Is the CCSD density matrix that of any state? NS₂⁺ with S1–N–S2 at 120°, (8e, 6o)

The model geometry is linear, with these bond lengths in Å: each N–S 1.50. From there the angle S1–N–S2 is set to 120°. H is the Coulomb Hamiltonian of 8 electrons in the 6 natural orbitals of a ¹A₁ CASSCF/cc-pVDZ solution, with 15 inner orbitals (7 a₁, 1 a₂, 1 b₁, 6 b₂) kept full. This finite model is defined by its integrals in double precision, and its lower bounds say nothing about the continuum.

Orbitals (C2v labels; main atomic weights):
1 (a₁): in-plane π(N–S); N 2p 57%, S 3p 28%
2 (b₁): π(N–S); N 2p 58%, S 3p 40%
3 (a₂): nonbonding π; S 3p 100%
4 (b₂): nonbonding; S 3p 99%
5 (a₁): in-plane π*(N–S); S 3p 71%, N 2p 24%
6 (b₁): π*(N–S); S 3p 58%, N 2p 41%

The determinant Φ with occupations |222200⟩ lies at −849.0014 hartree. E is H's lowest singlet eigenvalue, in millihartree (mEh) from there, and −E will be called the correlation energy. Which positivity conditions do the CCSD moments break, and does that take the CCSD energy below E?

Energy bounds are rounded outwards (lower ones down, upper ones up), and the Hartree–Fock, MP2, CCSD and CCSD(T) energies towards E. The bounds' gaps, and the percentages that follow, come from the printed numbers.

⟨H⟩ is linear in the one- and two-electron density matrices (the moments), so its minimum under conditions that every state obeys is a lower bound, here certified in interval arithmetic. The minimizing moments are called the optimum. With annihilators a, occupations n = a†a and their total N, ⟨B†B⟩ ≥ 0 for any linear combination B of monomials aa (D), a†a† (Q) or a†a (G). For aaa (T1) or a†aa (T2), the three-electron terms cancel in ⟨B†B + BB†⟩ ≥ 0. The moments are spin-invariant, and obey the sum rules ⟨X(N − 8)⟩ = ⟨XS_z⟩ = 0 for X = 1 or a†a.

Full CI (33 ¹A₁ functions) gives a state Ψ with the leading weights |222200⟩ 0.721, |222020⟩ 0.157, |221111⟩ 0.043, |220202⟩ 0.024, |112211⟩ 0.013, |121121⟩ 0.0086. Ψ proves E ≤ −141.71 and is numerically exact, so a lower bound's gap to that is its own slack. MP2, CCSD (iterated from the CISD amplitudes) and CCSD(T) are floating-point values for the same H, on the restricted Hartree–Fock solution that Φ relaxes to. Its HOMO–LUMO gap is 0.26 hartree. In mEh from Φ, it lies at −0.40, MP2 at −110.83, CCSD at −124.67 and CCSD(T) at −141.14.

The CCSD moments are symmetrized matrix elements between its left (Λ) and right states. They obey the sum rules and give its energy, but since the two states differ, squares need not be positive. Like the optima, they are uncertified. In this selection, n with no arrow counts both spins, and S is an orbital's spin.
rounded mean of | Ψ | CCSD | DQG+T1+T2 | DQG
n₁ | 1.962 | 1.981 | 1.955 | 1.950
n₂ | 1.958 | 1.974 | 1.948 | 1.938
n₃ | 1.883 | 1.892 | 1.841 | 1.830
n₄ | 1.605 | 1.616 | 1.615 | 1.575
n₅ | 0.432 | 0.403 | 0.440 | 0.489
n₆ | 0.159 | 0.135 | 0.202 | 0.217
a†₅↑a†₅↓a₄↓a₄↑ | −0.350 | −0.369 | −0.325 | −0.362
a†₆↑a†₆↓a₃↓a₃↑ | −0.161 | −0.183 | −0.168 | −0.198
a†₆↑a†₆↓a₂↓a₂↑ | −0.089 | −0.088 | −0.091 | −0.121
S₅·S₆ | −0.026 | −0.033 | −0.027 | −0.034
S₃·S₆ | −0.025 | 0.002 | −0.029 | −0.035

An eigenvalue is the least value of a condition's mean square over B with coefficients of norm 1. For the CCSD moments:
condition | eigenvalue | its operator B
D | −0.0012 | 0.83 a₆↓a₆↑ − 0.49 a₅↓a₅↑ − 0.22 a₄↓a₄↑ + 0.15 a₃↓a₃↑ + …
Q | −0.0035 | 0.70 a†₄↑a†₄↓ − 0.60 a†₃↑a†₃↓ + 0.32 a†₅↑a†₅↓ − 0.13 a†₂↑a†₂↓ − 0.13 a†₆↑a†₆↓ + …
G | −0.0075 | 0.54 a†₃↑a₆↑ + 0.54 a†₃↓a₆↓ − 0.42 a†₄↑a₅↑ − 0.42 a†₄↓a₅↓ − 0.15 a†₅↑a₄↑ + …
T1 | −0.0031 | 0.53 a₆↓a₆↑a₂↑ − 0.53 a₅↓a₅↑a₂↑ − 0.48 a₆↑a₅↓a₁↑ + 0.29 a₆↓a₅↑a₁↑ − 0.25 a₄↓a₄↑a₂↑ + …
T2 | −0.0090 | 0.51 a†₄↓a₅↓a₅↑ − 0.43 n₅↓a₄↑ + 0.42 n₄↓a₄↑ − 0.39 n₅↑a₄↑ − 0.21 a†₆↓a₅↓a₃↑ + …

CCSD violates D, for example on orbitals 1 [in-plane π(N–S)], 2 [π(N–S)], 5 [in-plane π*(N–S)] and 6 [π*(N–S)]. Take B₁ = a₂↑a₁↑ and B₂ = a₆↑a₅↑.
rounded mean of | Ψ | CCSD
B₁†B₁ = n₁↑n₂↑ | 0.96328 | 0.97950
B₂†B₂ = n₅↑n₆↑ | 0.02301 | 0.00110
B₁†B₂ = a†₁↑a†₂↑a₆↑a₅↑ | 0.04367 | 0.03554
In the last column the cross term's size exceeds the Cauchy–Schwarz limit √(0.97950×0.00110) = 0.03282. For B = B₁ − 23B₂, ⟨B†B⟩ = 0.97950 + 529×0.00110 − 46×0.03554 = −0.07344, against 11.12675 in Ψ.

CCSD violates Q, for example on orbitals 4 [nonbonding] and 5 [in-plane π*(N–S)]. Take B₁ = a†₅↑a†₅↓ and B₂ = a†₄↑a†₄↓.
rounded mean of | Ψ | CCSD
B₁†B₁ = (1−n₅↑)(1−n₅↓) = 1 − n₅↑ − n₅↓ + n₅↑n₅↓ | 0.7538 | 0.7743
B₂†B₂ = (1−n₄↑)(1−n₄↓) = 1 − n₄↑ − n₄↓ + n₄↑n₄↓ | 0.1705 | 0.1730
B₁†B₂ = a₅↓a₅↑a†₄↑a†₄↓ = a†₄↑a†₄↓a₅↓a₅↑ | −0.3497 | −0.3692
In the last column the cross term's size exceeds the Cauchy–Schwarz limit √(0.7743×0.1730) = 0.3660. For B = B₁ + 2B₂, ⟨B†B⟩ = 0.7743 + 4×0.1730 − 4×0.3692 = −0.0105, against 0.0370 in Ψ.

CCSD violates G, for example on orbitals 3 [nonbonding π], 4 [nonbonding], 5 [in-plane π*(N–S)] and 6 [π*(N–S)]. Take B₁ = a†₆↓a₄↓ and B₂ = a†₃↑a₅↑.
rounded mean of | Ψ | CCSD
B₁†B₁ = n₄↓(1−n₆↓) = n₄↓ − n₄↓n₆↓ | 0.7441 | 0.7504
B₂†B₂ = (1−n₃↑)n₅↑ = n₅↑ − n₃↑n₅↑ | 0.0192 | 0.0099
B₁†B₂ = a†₄↓a₆↓a†₃↑a₅↑ = a†₃↑a†₄↓a₆↓a₅↑ | −0.0636 | −0.0957
In the last column the cross term's size exceeds the Cauchy–Schwarz limit √(0.7504×0.0099) = 0.0862. For B = B₁ + 7B₂, ⟨B†B⟩ = 0.7504 + 49×0.0099 − 14×0.0957 = −0.1043, against 0.7945 in Ψ.

CCSD violates T1, for example on orbitals 1 [in-plane π(N–S)], 2 [π(N–S)], 4 [nonbonding], 5 [in-plane π*(N–S)] and 6 [π*(N–S)]. Take B₁ = a₄↓a₂↑a₁↑ and B₂ = a₆↑a₅↑a₄↓ (braces are anticommutators).
rounded mean of | Ψ | CCSD
{B₁†, B₁} = n₁↑n₂↑n₄↓ + (1−n₁↑)(1−n₂↑)(1−n₄↓) = 1 − n₁↑ − n₂↑ − n₄↓ + n₁↑n₂↑ + n₁↑n₄↓ + n₂↑n₄↓ | 0.7757 | 0.7875
{B₂†, B₂} = n₄↓n₅↑n₆↑ + (1−n₄↓)(1−n₅↑)(1−n₆↑) | 0.0129 | 0.0002
{B₁†, B₂} = [n₄↓ + (1−n₄↓)]a†₁↑a†₂↑a₆↑a₅↑ = a†₁↑a†₂↑a₆↑a₅↑ | 0.0437 | 0.0355
In the last column the cross term's size exceeds the Cauchy–Schwarz limit √(0.7875×0.0002) = 0.0125. For B = B₁ − 14B₂, ⟨B†B + BB†⟩ = 0.7875 + 196×0.0002 − 28×0.0355 = −0.1673, against 2.0805 in Ψ.

CCSD violates T2, for example on orbitals 2 [π(N–S)], 3 [nonbonding π], 4 [nonbonding], 5 [in-plane π*(N–S)] and 6 [π*(N–S)]. Take B₁ = a†₅↓a₃↓a₂↑ and B₂ = a†₄↑a₆↑a₂↑.
rounded mean of | Ψ | CCSD
{B₁†, B₁} = n₂↑n₃↓(1−n₅↓) + (1−n₂↑)(1−n₃↓)n₅↓ = n₅↓ + n₂↑n₃↓ − n₂↑n₅↓ − n₃↓n₅↓ | 0.7345 | 0.7445
{B₂†, B₂} = n₂↑(1−n₄↑)n₆↑ + (1−n₂↑)n₄↑(1−n₆↑) | 0.0163 | 0.0099
{B₁†, B₂} = [n₂↑ + (1−n₂↑)]a†₃↓a†₄↑a₆↑a₅↓ = a†₃↓a†₄↑a₆↑a₅↓ | −0.0636 | −0.0957
In the last column the cross term's size exceeds the Cauchy–Schwarz limit √(0.7445×0.0099) = 0.0859. For B = B₁ + 7B₂, ⟨B†B + BB†⟩ = 0.7445 + 49×0.0099 − 14×0.0957 = −0.1102, against 0.6428 in Ψ.

The lower bounds L are:
conditions | L | gap over −E | seconds
DQ | −377.46 | 166% | 0.05
DQG | −156.94 | 11% | 0.08
DQG+T1 | −155.73 | 9.9% | 0.2
DQG+T1+T2 | −145.61 | 2.8% | 0.5
Each comes with an identity ⟨H⟩ − L = a sum of squares, which holds for any moments that obey the sum rules. Split by condition, the certificates found give, in mEh:
certificate | moments | D | Q | G | T1 | T2 | rounding | ⟨H⟩ − L
DQ | Ψ | 7.32 | 228.42 | – | – | – | 0.01 | 235.75
DQ | CCSD | 5.41 | 247.38 | – | – | – | 0.00 | 252.79
DQG | Ψ | 0.18 | 3.71 | 11.33 | – | – | 0.01 | 15.23
DQG | CCSD | 0.08 | 3.79 | 28.40 | – | – | 0.00 | 32.27
DQG+T1 | Ψ | 0.00 | 3.10 | 9.54 | 1.37 | – | 0.01 | 14.02
DQG+T1 | CCSD | 0.00 | 3.02 | 26.38 | 1.66 | – | 0.00 | 31.06
DQG+T1+T2 | Ψ | 0.00 | 0.23 | 0.06 | 0.00 | 3.60 | 0.01 | 3.90
DQG+T1+T2 | CCSD | 0.00 | 0.46 | 0.20 | 0.00 | 20.28 | 0.00 | 20.94

CCSD is at least 17.04 mEh above E (about 12% of −E), although no state has its moments. CCSD(T) is at least 0.57 mEh above E (about 0.40% of −E). MP2 is at least 30.88 mEh above E (about 22% of −E).